Ground state of 5 logarithmic charges on the interval (0, 1) beside 2 fixed charges

5 classical unit charges move on the interval (0, 1), with the pair energy −ln|x − x′|. Each also has the energy U(x) = −2 ln|x| − 3 ln|x − 1|, from a charge 2 fixed at 0 and a charge 3 fixed at 1. Find the lowest energy E₀, and how close small clusters come to it from below.

Bounds are rounded outwards (lower ones down, upper ones up). Gaps come from the printed bounds.

With the order fixed, every term is convex, so the energy lies above its tangent plane and a stationary point is that sector's minimum. Following Stieltjes, let y = Π(x − x_i). The force on x_i from the other mobile charges is y″/(2y′), and must equal U′ = −2/x − 3/(x − 1). So (x² − x)y″ + (10x − 4)y′ vanishes at all 5 zeros of y, and is a multiple of y. The leading power fixes the factor as 70.

The operator acts as x ↦ 10x − 4, x² ↦ 22x² − 10x, x³ ↦ 36x³ − 18x², x⁴ ↦ 52x⁴ − 28x³, x⁵ ↦ 70x⁵ − 40x⁴. Matching powers from the top, each coefficient is the one before times −20/9, −14/17, −3/8, −1/6, −2/35, so y is proportional to the shifted Jacobi polynomial 306x⁵ − 680x⁴ + 560x³ − 210x² + 35x − 2, with zeros at 0.118, 0.262, 0.434, 0.617, 0.792.

The energy needs only symmetric functions. The discriminant Π(x_i − x_j)² is 2⁻²·3⁻¹⁰·5⁵·17⁻⁷, while |y(0)| = 3⁻²·17⁻¹ and |y(1)| = 2⁻¹·17⁻¹. So
E₀ = 4 ln 2 + 9 ln 3 − 2.5 ln 5 + 8.5 ln 17,
which lies between 32.718817 and 32.718818.

Cluster bounds, for comparison. Averaging over all subsets of m charges, E is 20/(m(m − 1)) times the mean energy of a subset in the weaker field tU, with t = (m − 1)/4. The same equation gives a subset's minimum. The last column is the gap per pair, relative to the unit coupling.
m | t | polynomial | best positions | minimum | factor | lower bound | gap
2 | 1/4 | 63x² − 56x + 8 | 0.179, 0.71 | 2.74075 | 10 | 27.407 | 53%
3 | 1/2 | 42x³ − 56x² + 21x − 2 | 0.146, 0.434, 0.754 | 9.11714 | 10/3 | 30.390 | 23%
4 | 3/4 | 7245x⁴ − 12880x³ + 7728x² − 1792x + 128 | 0.128, 0.321, 0.551, 0.777 | 19.09767 | 5/3 | 31.829 | 8.9%